Bounds on the lowest ²E and ⁴A₂ levels of He₅⁷⁺ (square pyramid, R = 1.25 bohr)

Three electrons move in the continuum around fixed nuclei: He(1) is the apex of a square pyramid with every edge R, and He(2), He(3), He(4) and He(5) go round its base, where R = 1.25. In atomic units Ĥ = h₁ + h₂ + h₃ + 1/r₁₂ + 1/r₁₃ + 1/r₂₃, with h = −∇²/2 − 2/r_He(1) − 2/r_He(2) − 2/r_He(3) − 2/r_He(4) − 2/r_He(5). Energies omit the nuclear repulsion, 8·4/1.25 + 2·4/1.768 ≈ 30.125. The point group is C4v, with He(1) at (0, 0, 0.71) and He(2) at (0.88, 0, −0.18) and the others placed by symmetry. In each of the sectors ²E (transforming like x) and ⁴A₂ (transforming like xy(x² − y²)), the levels are E₀ ≤ E₁ ≤ …, with each multiplet counted once. Enclose E₀.

Bounds are rounded outwards (lower ones and ρ down, upper ones up). Percentage gaps come from the printed numbers.

The simplest bound unites the centres. With the hydrogen-like g_A = −∇²/2 − 10/r_A, h = (1/5)g_He(1) + (1/5)g_He(2) + (1/5)g_He(3) + (1/5)g_He(4) + (1/5)g_He(5), so dropping the repulsion and filling each g's shells gives at least −112.5 for doublets (1s² 2s) and −75 for quartets (1s 2s 2p). The states of h below −2.55 are counted by the eigenvalues above 1 of its Birman–Schwinger kernel. Expanding that in 1925 Sturmians, with a bound on the rest, shows that eigenvalue number 27 is at most 0.95, so there are only 26: 8×a₁ + 6×e + 3×b₁ + 3×b₂. Gaussian orbitals |i⟩ approximate those, and 2×a₁ + e + b₂ more allow for correlation. Bounds on their residuals prove h ≥ Σ eᵢ|i⟩⟨i| − 2.55(1 − P), where P projects on all 31. These are the main ones used below, with their radius about the centre of charge, their mean inverse distance from each kind of centre (which shows where they sit) and their e:

orbital | √⟨r²⟩ | ⟨1/r_He(1)⟩ | ⟨1/r_He(2)⟩ | e
1a₁ | 0.832 | 1.39 | 1.09 | −9.464
1e | 1.05 | 0.86 | 1.16 | −7.552
2a₁ | 1.02 | 1.89 | 0.90 | −7.134
1b₁ | 1.19 | 0.76 | 1.19 | −6.086
3a₁ | 1.4 | 0.83 | 0.80 | −5.059
2e | 1.5 | 0.89 | 0.73 | −4.545
3e | 2.0 | 0.56 | 0.62 | −3.812

Without repulsion a configuration has its bare energy, the sum of its e. Bazley's projection restores part of the repulsion: by Cauchy–Schwarz, 1/r₁₂ is at least the operator that is (Q r₁₂ Q)⁻¹ on a set Q of orbital pairs and 0 elsewhere. One use of it is to split Ĥ into pairs, as half the sum of hᵢ + hⱼ + 2/rᵢⱼ. Each term is then above −15.543 (³E) as a triplet and −16.895 (¹A₁) as a singlet. That gives (3/4)(−15.543 − 16.895) ≥ −24.329 for doublets, which have on average 3/2 pairs of each kind, and (3/2)(−15.543) ≥ −23.315 for quartets, whose three pairs are all triplets. With the three projected repulsions kept together, a state with an electron outside P is only known to lie above the other two electrons' bound plus that electron's −2.55. That is a ceiling on the bounds, at −17.873 − 2.55 = −20.423 for doublets and −16.269 − 2.55 = −18.819 for quartets. With all pairs in Q, the sectors with the lowest bounds are:

sector | lowest configuration | bare | configurations | E₀ ≥
²E | (1a₁)² 1e | −9.464 − 9.464 − 7.552 = −26.480 | 2478 | −23.795
²A₁ | (1a₁)² 2a₁ | −9.464 − 9.464 − 7.134 = −26.062 | 1413 | −23.318
²B₁ | (1a₁)² 1b₁ | −9.464 − 9.464 − 6.086 = −25.014 | 1189 | −22.489
²B₂ | 1a₁ (1e)² | −9.464 − 7.552 − 7.552 = −24.568 | 1289 | −22.156
²A₂ | 1a₁ (1e)² | −9.464 − 7.552 − 7.552 = −24.568 | 1073 | −21.880
⁴A₂ | 1a₁ (1e)² | −9.464 − 7.552 − 7.552 = −24.568 | 547 | −22.328
⁴E | 1a₁ 1e 2a₁ | −9.464 − 7.552 − 7.134 = −24.150 | 1134 | −21.890
⁴B₁ | 1a₁ 2a₁ 1b₁ | −9.464 − 7.134 − 6.086 = −22.684 | 539 | −20.465
⁴A₁ | 1a₁ 2a₁ 3a₁ | −9.464 − 7.134 − 5.059 = −21.657 | 567 | −19.571
⁴B₂ | 1a₁ 1e 2e | −9.464 − 7.552 − 4.545 = −21.561 | 574 | −19.557

The next bare energies in ²E are 1a₁ 1e 2a₁ at −24.150, (1a₁)² 2e at −23.473 and 1a₁ 1e 1b₁ at −23.102. The next bare energies in ⁴A₂ are (1e)² 2a₁ at −22.238, 1a₁ 1e 2e at −21.561 and 1a₁ 1e 3e at −20.828. With Q limited to pairs of the lowest orbitals (31 s in all), the ceiling and the first two levels' bounds are:

orbitals | ²E ceiling | E₀ ≥ | E₁ ≥ | ⁴A₂ ceiling | E₀ ≥ | E₁ ≥
3 | −20.514 | −23.999 | −23.458 | −19.149 | −22.471 | −21.529
4 | −20.493 | −23.975 | −22.489 | −18.871 | −22.470 | −20.867
5 | −20.490 | −23.944 | −22.486 | −18.865 | −22.453 | −20.861
7 | −20.465 | −23.893 | −22.461 | −18.845 | −22.398 | −20.841
12 | −20.450 | −23.846 | −21.747 | −18.832 | −22.363 | −20.059
17 | −20.442 | −23.832 | −21.721 | −18.828 | −22.354 | −20.043
26 | −20.437 | −23.819 | −21.704 | −18.825 | −22.343 | −20.028
29 | −20.426 | −23.802 | −21.683 | −18.820 | −22.335 | −20.020
31 | −20.423 | −23.795 | −21.677 | −18.819 | −22.328 | −20.010

For a normalized ψ of K symmetrized correlated Gaussians, λ = ⟨Ĥ⟩ is an upper bound and r = (Ĥ − λ)ψ is the residual. If λ < ρ ≤ E₁, then (Ĥ − E₀)(Ĥ − ρ) ≥ 0, which gives Temple's E₀ ≥ λ − ‖r‖²/(ρ − λ). Even with half its kinetic energy, h is certified to stay above −11.6. So with T the electrons' kinetic energy and any s > 0, Ĥ + c ≥ (T + s)/2 for c = 34.8 + s/2. Dividing the product by Ĥ + c discounts the residual's short wavelengths, and gives the weighted bound E₀ ≥ λ − μ(ρ + c)/(ρ − λ) for a certified μ ≥ 2⟨r|(T + s)⁻¹|r⟩. Both norms are rounded up far enough to cover the rounding of λ.

²E has ρ = −21.677, s = 5 and c = 37.3:

K | λ | ‖r‖² | μ | Temple's bound | weighted bound | seconds
2 | −23.091 | 16.5 | 0.735 | −34.8 | −31.212 | 0.3
4 | −23.446 | 15.2 | 0.399 | −32.04 | −26.970 | 0.8
8 | −23.584 | 10.8 | 0.159 | −29.25 | −24.887 | 1.9
16 | −23.636 | 6.54 | 0.0652 | −26.98 | −24.156 | 5.4
32 | −23.661 | 4.76 | 0.0273 | −26.07 | −23.876 | 18
64 | −23.6706 | 2.97 | 0.0111 | −25.17 | −23.7576 | 56
128 | −23.6743 | 1.76 | 0.00313 | −24.556 | −23.6988 | 220

In the last row ρ − λ = 1.9973, so the weighted bound subtracts 0.00313·15.623/1.9973 ≤ 0.0245.

⁴A₂ has ρ = −20.01, s = 5 and c = 37.3:

K | λ | ‖r‖² | μ | Temple's bound | weighted bound | seconds
1 | −21.788 | 19.2 | 0.699 | −32.6 | −28.586 | 0.2
2 | −22.060 | 15.4 | 0.307 | −29.58 | −24.650 | 0.5
4 | −22.178 | 10.9 | 0.138 | −27.21 | −23.279 | 1.3
8 | −22.226 | 7.79 | 0.0642 | −25.75 | −22.727 | 3.4
16 | −22.252 | 4.69 | 0.0208 | −24.35 | −22.413 | 8.6
32 | −22.2603 | 2.81 | 0.00599 | −23.51 | −22.3064 | 31
64 | −22.2624 | 1.37 | 0.00165 | −22.871 | −22.2751 | 120

In the last row ρ − λ = 2.2524, so the weighted bound subtracts 0.00165·17.29/2.2524 ≤ 0.0127.

Here are the lower bounds together. In brackets is each one's gap to the best upper bound, relative to the ionization energy (the ion's ground energy, from a separate trial function, less this level's upper bound: −17.819 + 23.674 = 5.855 for ²E) and the mean electron repulsion (2.231 for ⁴A₂).

method | ²E | ⁴A₂
united centres | −112.5 (1517%) | −75 (2364%)
bare | −26.480 (48%) | −24.568 (103%)
pairs | −24.329 (11%) | −23.315 (47%)
Bazley, 31 orbitals | −23.795 (2.1%) | −22.328 (2.9%)
Temple | −24.556 (15%) | −22.871 (27%)
weighted | −23.6988 (0.42%) | −22.2751 (0.57%)
E₀ ∈ | [−23.6988, −23.6743] | [−22.2751, −22.2624]

⁴A₂ − ²E is in [1.3992, 1.4364], and the first row whose bound on ⁴A₂ proves that order is "pairs". Adding at least 30.125 for the centres puts ²E above 6.426, at least 12.426 above separated ground-state He⁺ + He⁺ + He⁺ + He²⁺ + He²⁺ (−2 − 2 − 2 = −6). Adding at least 30.125 for the centres puts ⁴A₂ above 7.849, at least 13.849 above separated ground-state He⁺ + He⁺ + He⁺ + He²⁺ + He²⁺. The lowest doublet is ²E, as the same methods give ²A₁ ≥ −23.318, ²B₁ ≥ −22.489, ²B₂ ≥ −22.156 and at least −21.880 in every other sector. The lowest quartet is ⁴A₂, as the same methods give ⁴E ≥ −21.890, ⁴B₁ ≥ −20.465, ⁴A₁ ≥ −19.571 and at least −19.557 in every other sector. The last trial functions have these means, which are not bounds (Σ runs over the electrons or their pairs, and equivalent centres are averaged):

state | kinetic energy | r₁₂ | Σ1/rᵢⱼ | Σ1/r_He(1) | Σ1/r_He(2)
²E | 6.956 | 1.37 | 2.647 | 3.488 | 3.288
⁴A₂ | 8.334 | 1.51 | 2.231 | 2.996 | 3.354